From D towards DQG, one inequality at a time: the cyclopentaphosphide ion (P₅⁻), (6e, 5o)

The model geometry is planar D5h, with these bond lengths in Å: P1–P2, P1–P5, P2–P3, P3–P4, P4–P5 2.09. H is the Coulomb Hamiltonian of 6 electrons in the 5 natural orbitals of a ¹A₁ CASSCF/cc-pVDZ solution, with 35 inner orbitals (17 a₁, 2 a₂, 3 b₁, 13 b₂) kept full. This finite model is defined by its integrals in double precision, and its lower bounds say nothing about the continuum.

Orbitals (C2v labels; main atomic weights):
1 (b₁): π(P–P); P 3p 99%
2 (a₂): π(P2–P3, P4–P5); P2/P5 3p 72%, P3/P4 3p 27%
3 (b₁): π(P–P); P3/P4 3p 52%, P1 3p 40%
4 (a₂): π*(P–P); P3/P4 3p 72%, P2/P5 3p 27%
5 (b₁): π*(P1–P2, P1–P5); P2/P5 3p 52%, P1 3p 40%

The determinant Φ with occupations |22200⟩ lies at −1703.7803 hartree. E is H's lowest singlet eigenvalue, in millihartree (mEh) from there, and −E will be called the correlation energy. Starting from the D lower bound, how much does each short violated inequality of type Q or G buy?

Energy bounds are rounded outwards (lower ones down, upper ones up). The gaps and percentages that follow come from the printed numbers.

⟨H⟩ is linear in the one- and two-electron density matrices (the moments), so its minimum under conditions that every state obeys is a lower bound, here certified in interval arithmetic. The minimizing moments are called the optimum. With annihilators a, occupations n = a†a and their total N, ⟨B†B⟩ ≥ 0 for any linear combination B of monomials aa (D), a†a† (Q) or a†a (G). The moments are spin-invariant, and obey the sum rules ⟨X(N − 6)⟩ = ⟨XS_z⟩ = 0 for X = 1 or a†a.

Full CI (28 ¹A₁ functions) gives a state Ψ with the leading weights |22200⟩ 0.918, |21111⟩ 0.015, |11211⟩ 0.012, |22020⟩ 0.0094, |20202⟩ 0.0094, |20220⟩ 0.0094 and occupations 1.965, 1.934, 1.934, 0.083, 0.083. Ψ proves E ≤ −39.95 and is numerically exact, so a lower bound's gap to that is its own slack. D gives E ≥ −919.9, a gap of 2203% of the correlation energy, and DQG gives E ≥ −43.35 (8.5%, in 0.03 s). Each step below finds a few monomials that expose a violation in the last optimum, imposes the condition on all their combinations (a small block of its matrix), and minimizes again. Progress is given as a share of the way from D to DQG. Moments are uncertified, and those of the D optimum include the occupations 2.779, 1.500, 1.500, 0.111, 0.111.

Step 1. The optimum violates G on orbitals 1 [π(P–P)] and 2 [π(P2–P3, P4–P5)]. Take B₁ = a†₂↓a₁↓ and B₂ = a†₁↑a₂↑.
rounded mean of | Ψ | D
B₁†B₁ = n₁↓(1−n₂↓) = n₁↓ − n₁↓n₂↓ | 0.033 | 0.000
B₂†B₂ = (1−n₁↑)n₂↑ = n₂↑ − n₁↑n₂↑ | 0.017 | −0.639
B₁†B₂ = a†₁↓a₂↓a†₁↑a₂↑ = a†₁↑a†₁↓a₂↓a₂↑ | 0.010 | −2.042
The last column's −0.639 for B₂ is already impossible, and the cross term makes it worse. For B = B₁ + B₂, ⟨B†B⟩ = 0.000 − 0.639 − 2×2.042 = −4.723, against 0.070 in Ψ. Then E ≥ −885.4, up by 34.5, and 3.9% of the way.

Step 2. The optimum violates G on orbitals 1, 3 [π(P–P)]. Take B₁ = a†₁↑a₃↓ and B₂ = a†₃↑a₁↓.
rounded mean of | Ψ | after step 1
B₁†B₁ = (1−n₁↑)n₃↓ = n₃↓ − n₁↑n₃↓ | 0.011 | 0.105
B₂†B₂ = n₁↓(1−n₃↑) = n₁↓ − n₁↓n₃↑ | 0.027 | 0.001
B₁†B₂ = a†₃↓a₁↑a†₃↑a₁↓ = −a†₃↑a†₃↓a₁↓a₁↑ | −0.010 | 2.589
In the last column the cross term's size exceeds the Cauchy–Schwarz limit √(0.105×0.001) = 0.010. For B = B₁ − B₂, ⟨B†B⟩ = 0.105 + 0.001 − 2×2.589 = −5.072, against 0.058 in Ψ. Then E ≥ −722.8, up by 162.6, and 22% of the way.

Step 3. The optimum violates G on orbitals 1, 3 [π(P–P)]. Take B₁ = a†₃↑a₃↓ and B₂ = a†₁↑a₁↓.
rounded mean of | Ψ | after step 2
B₁†B₁ = (1−n₃↑)n₃↓ = n₃↓ − n₃↑n₃↓ | 0.013 | −0.192
B₂†B₂ = (1−n₁↑)n₁↓ = n₁↓ − n₁↑n₁↓ | 0.012 | −0.201
B₁†B₂ = a†₃↓a₃↑a†₁↑a₁↓ = a†₁↑a†₃↓a₃↑a₁↓ | −0.006 | 0.816
The last column's −0.201 for B₂ is already impossible, and the cross term makes it worse. For B = B₁ − B₂, ⟨B†B⟩ = −0.192 − 0.201 − 2×0.816 = −2.025, against 0.037 in Ψ. Then E ≥ −684.6, up by 38.2, and 27% of the way.

Step 4. The optimum violates G on orbitals 1 [π(P–P)], 2 [π(P2–P3, P4–P5)], 3 [π(P–P)] and 4 [π*(P–P)]. Take B₁ = a†₂↓a₄↓ and B₂ = a†₁↑a₃↑.
rounded mean of | Ψ | after step 3
B₁†B₁ = (1−n₂↓)n₄↓ = n₄↓ − n₂↓n₄↓ | 0.020 | −0.133
B₂†B₂ = (1−n₁↑)n₃↑ = n₃↑ − n₁↑n₃↑ | 0.017 | −0.316
B₁†B₂ = a†₄↓a₂↓a†₁↑a₃↑ = −a†₁↑a†₄↓a₃↑a₂↓ | 0.000 | −1.234
The last column's −0.316 for B₂ is already impossible, and the cross term makes it worse. For B = B₁ + B₂, ⟨B†B⟩ = −0.133 − 0.316 − 2×1.234 = −2.917, against 0.037 in Ψ. Then E ≥ −627.5, up by 57.1, and 33% of the way.

Step 5. The optimum violates G on orbitals 1 [π(P–P)], 2 [π(P2–P3, P4–P5)] and 5 [π*(P1–P2, P1–P5)]. Take B₁ = a†₂↓a₅↓ and B₂ = a†₁↑a₂↑.
rounded mean of | Ψ | after step 4
B₁†B₁ = (1−n₂↓)n₅↓ = n₅↓ − n₂↓n₅↓ | 0.020 | 0.097
B₂†B₂ = (1−n₁↑)n₂↑ = n₂↑ − n₁↑n₂↑ | 0.017 | 0.000
B₁†B₂ = a†₅↓a₂↓a†₁↑a₂↑ = a†₁↑a†₅↓a₂↓a₂↑ | 0.000 | 0.771
In the last column B₂ has a mean square of about zero, which by Cauchy–Schwarz leaves no room for such a cross term. For B = B₁ − B₂, ⟨B†B⟩ = 0.097 + 0.000 − 2×0.771 = −1.445, against 0.037 in Ψ. Then E ≥ −595.8, up by 31.7, and 37% of the way.

Step 6. The optimum violates G on orbitals 1 [π(P–P)], 2 [π(P2–P3, P4–P5)], 3 [π(P–P)] and 4 [π*(P–P)]. Take B₁ = a†₁↑a₂↑ and B₂ = a†₃↓a₄↓.
rounded mean of | Ψ | after step 5
B₁†B₁ = (1−n₁↑)n₂↑ = n₂↑ − n₁↑n₂↑ | 0.017 | 0.082
B₂†B₂ = (1−n₃↓)n₄↓ = n₄↓ − n₃↓n₄↓ | 0.020 | 0.052
B₁†B₂ = a†₂↑a₁↑a†₃↓a₄↓ = a†₂↑a†₃↓a₄↓a₁↑ | 0.000 | −0.839
In the last column the cross term's size exceeds the Cauchy–Schwarz limit √(0.082×0.052) = 0.065. For B = B₁ + B₂, ⟨B†B⟩ = 0.082 + 0.052 − 2×0.839 = −1.544, against 0.037 in Ψ. Then E ≥ −562.9, up by 32.9, and 41% of the way.

Step 7. The optimum violates G on orbitals 1, 3 [π(P–P)] and 5 [π*(P1–P2, P1–P5)]. Take B₁ = a†₃↓a₅↓ and B₂ = a†₁↑a₃↑.
rounded mean of | Ψ | after step 6
B₁†B₁ = (1−n₃↓)n₅↓ = n₅↓ − n₃↓n₅↓ | 0.020 | 0.132
B₂†B₂ = (1−n₁↑)n₃↑ = n₃↑ − n₁↑n₃↑ | 0.017 | 0.056
B₁†B₂ = a†₅↓a₃↓a†₁↑a₃↑ = a†₁↑a†₅↓a₃↓a₃↑ | 0.000 | −0.521
In the last column the cross term's size exceeds the Cauchy–Schwarz limit √(0.132×0.056) = 0.086. For B = B₁ + B₂, ⟨B†B⟩ = 0.132 + 0.056 − 2×0.521 = −0.854, against 0.037 in Ψ. Then E ≥ −545.3, up by 17.6, and 43% of the way.

Step 8. The optimum violates G on orbitals 1 [π(P–P)], 2 [π(P2–P3, P4–P5)] and 3 [π(P–P)]. Take B₁ = a†₃↑a₂↓ and B₂ = a†₁↑a₂↓.
rounded mean of | Ψ | after step 7
B₁†B₁ = n₂↓(1−n₃↑) = n₂↓ − n₂↓n₃↑ | 0.030 | 0.024
B₂†B₂ = (1−n₁↑)n₂↓ = n₂↓ − n₁↑n₂↓ | 0.011 | −0.085
B₁†B₂ = −n₂↓a†₁↑a₃↑ | 0.000 | 0.665
The last column's −0.085 for B₂ is already impossible, and the cross term makes it worse. For B = B₁ − B₂, ⟨B†B⟩ = 0.024 − 0.085 − 2×0.665 = −1.391, against 0.041 in Ψ. Then E ≥ −544.8, up by 0.5, and 43% of the way.

Step 9. The optimum violates G on orbitals 1 [π(P–P)], 2 [π(P2–P3, P4–P5)], 3 [π(P–P)] and 4 [π*(P–P)]. Take B₁ = a†₁↑a₄↓ and B₂ = a†₃↑a₂↓.
rounded mean of | Ψ | after step 8
B₁†B₁ = (1−n₁↑)n₄↓ = n₄↓ − n₁↑n₄↓ | 0.009 | 0.112
B₂†B₂ = n₂↓(1−n₃↑) = n₂↓ − n₂↓n₃↑ | 0.030 | 0.000
B₁†B₂ = a†₄↓a₁↑a†₃↑a₂↓ = −a†₃↑a†₄↓a₂↓a₁↑ | 0.000 | 0.578
In the last column B₂ has a mean square of about zero, which by Cauchy–Schwarz leaves no room for such a cross term. For B = B₁ − B₂, ⟨B†B⟩ = 0.112 + 0.000 − 2×0.578 = −1.044, against 0.039 in Ψ. Then E ≥ −529.5, up by 15.3, and 45% of the way.

Step 10. The optimum violates Q on orbitals 1 [π(P–P)], 2 [π(P2–P3, P4–P5)] and 5 [π*(P1–P2, P1–P5)]. Take B₁ = a†₂↑a†₅↓ and B₂ = a†₁↑a†₂↓.
rounded mean of | Ψ | after step 9
B₁†B₁ = (1−n₂↑)(1−n₅↓) = 1 − n₂↑ − n₅↓ + n₂↑n₅↓ | 0.018 | 0.119
B₂†B₂ = (1−n₁↑)(1−n₂↓) = 1 − n₁↑ − n₂↓ + n₁↑n₂↓ | 0.006 | −0.085
B₁†B₂ = a₅↓a₂↑a†₁↑a†₂↓ = a†₁↑a†₂↓a₅↓a₂↑ | 0.000 | 0.335
The last column's −0.085 for B₂ is already impossible, and the cross term makes it worse. For B = B₁ − B₂, ⟨B†B⟩ = 0.119 − 0.085 − 2×0.335 = −0.636, against 0.024 in Ψ. Then E ≥ −503.9, up by 25.6, and 47% of the way.

Some later steps, taken in the same way:
step | type | the block's lowest eigenvalue | E ≥ | of the way | gap over −E
15 | Q | −0.32 | −458.2 | 53% | 1047%
20 | Q | −0.23 | −343.0 | 66% | 759%
30 | Q | −0.19 | −278.9 | 73% | 598%
40 | G | −0.20 | −258.6 | 75% | 547%

At step 10, withdrawing the block of step 1, 2, 3, 4, 5, 6, 7, 8, 9 or 10 would cost 44.1, 54.3, 0.2, 5.0, 12.4, 8.4, 33.4, 0.1, 39.2 or 25.6 mEh. After step 40, the whole matrices still have an eigenvalue of −0.35 in Q and −1.1 in G.